An acceptor in a spherical valence band under uniaxial strain

The Luttinger parameters are γ₁ = 1 and γ₂ = γ₃ = 0.35. With spin-3/2 matrices J, in effective atomic units, H = 0.9375p² − 0.35(p·J)² − J_z² − 1/r. Enclose E, the lowest level with F_z = L_z + J_z = 1/2 and odd parity, in the 3D continuum.

Bounds are rounded outwards (lower ones down, upper ones up). Gaps and percentages come from the printed numbers.

The bands' inverse masses are 0.3 and 1.7. At p = 0 the states J_z = 3/2, 1/2, −1/2, −3/2 have energies −2.25, −0.25, −0.25 and −2.25, so the lowest edge is E₀ = −2.25. The kinetic energy is ½p·Gp for a 12×12 matrix G, whose symmetric choice has eigenvalues −0.4 (×4), 1.35 (×6) and 2.75 (×2). The momenta commute, so 0.7iε_abc J_c can be added to G_ab for free, which makes them 0.3 (×10) and 4.5 (×2).

The kinetic energy is at least 0.15p², and the sector's lowest Coulomb level has n = 2, so E ≥ −1/(2·0.3·2²) − 2.25 ≥ −2.6667. From above, the trial function r e^(−λr) with nℓ, m, spin = 2p, −1, 3/2 has ⟨H⟩ = 0.57λ² − 0.5λ − 2.25, and λ = 0.44 gives E ≤ −2.3596.

To prove E ≥ ε, show that H − ε has no negative eigenvalue. For a share t of the kinetic energy, write H − ε = [t(p² + λ²)/2 − 1/r] + W. The bracket is diagonal in the Sturmians, which are Coulomb functions with the common exponent λ and ⟨1/r⟩ = 1. Its entries are tλn − 1, with n = radial nodes + ℓ + 1, so only the first few are negative. W is a sum of squares ‖Xψ‖². Projecting each Xψ on a few Sturmians can only lower it, and leaves a finite matrix (Bazley–Fox).

Now every square is projected on n ≤ N + 1 and ℓ ≤ max ℓ + 1. The upper bound is Rayleigh–Ritz's on n ≤ N, with its own λ, and both are checked in interval arithmetic.
N | max ℓ | functions | λ | t | lower | upper | gap/binding | seconds, given λ
2 | 1 | 3 | 1 | 0.296 | −2.399 | −2.361 | 0.30 | 0.1
3 | 2 | 6 | 0.95 | 0.29 | −2.3862 | −2.363 | 0.18 | 0.1
4 | 3 | 13 | 0.95 | 0.28 | −2.3792 | −2.3730 | 0.049 | 0.2
6 | 5 | 31 | 0.95 | 0.28 | −2.37709 | −2.37613 | 0.0076 | 0.2
8 | 6 | 53 | 0.95 | 0.28 | −2.376849 | −2.37652 | 0.0026 | 0.2
11 | 7 | 102 | 0.95 | 0.28 | −2.376788 | −2.376740 | 3.8e-4 | 0.2
15 | 8 | 162 | 0.95 | 0.28 | −2.3767739 | −2.376757 | 1.3e-4 | 0.3
21 | 9 | 300 | 0.95 | 0.28 | −2.37677083 | −2.37676907 | 1.4e-5 | 0.6
29 | 11 | 524 | 0.95 | 0.28 | −2.37677002 | −2.37676983 | 1.5e-6 | 2
The binding energy obeys 0.12676983 ≤ E₀ − E ≤ 0.12677002, and relative gaps use its lower end. The earlier lower bound falls short of the best upper one by 229% (heaviest mass).

At N = 21 and ε = −2.37677083, W = ½p·(G − 0.28)p + diag(0.00042083, 2.00042083, 2.00042083, 0.00042083).

Keeping only the lowest angular momenta, at N = 21 and the same λ, with t searched afresh:
max ℓ | its weight in ψ at N = 29 (uncertified) | lower | upper
1 | 0.9055 | −2.3827 | −2.363
3 | 0.0872 | −2.3780 | −2.3751
5 | 0.0068 | −2.37689 | −2.37661
7 | 4.6e-4 | −2.3767785 | −2.376758

The best Ritz function's moments (uncertified), with the first trial's in brackets, are ⟨1/r⟩ ≈ 0.276 (0.220), ⟨r⟩ ≈ 4.75 (5.68), ⟨p²⟩ ≈ 0.360 (0.194), ⟨J_z⟩ ≈ 1.49 (1.50) and ⟨J_z²⟩ ≈ 2.24 (2.25).

Other levels, bounded the same way:
sector | level | lower | upper | level − E ≥ | ≤
F_z = 3/2, even | 1 | −2.99380 | −2.99369 | −0.61704 | −0.61691
F_z = 1/2, even | 1 | −2.32529 | −2.32526 | 0.05147 | 0.05152
F_z = 3/2, odd | 1 | −2.48693 | −2.48690 | −0.11017 | −0.11012

The sector's lowest level of H + gJ_z² is concave in g, and its slope is the mean ⟨J_z²⟩. So the chords between lower bounds at ±g and E ≤ −2.37676983 enclose that mean.
g | lower at g | lower at −g | mean ≥ | ≤
0.3 | −1.70707662 | −3.04934005 | 2.2323 | 2.2420
0.03 | −2.30961697 | −2.44394804 | 2.23842 | 2.23928
0.003 | −2.37005354 | −2.38348674 | 2.23876 | 2.23897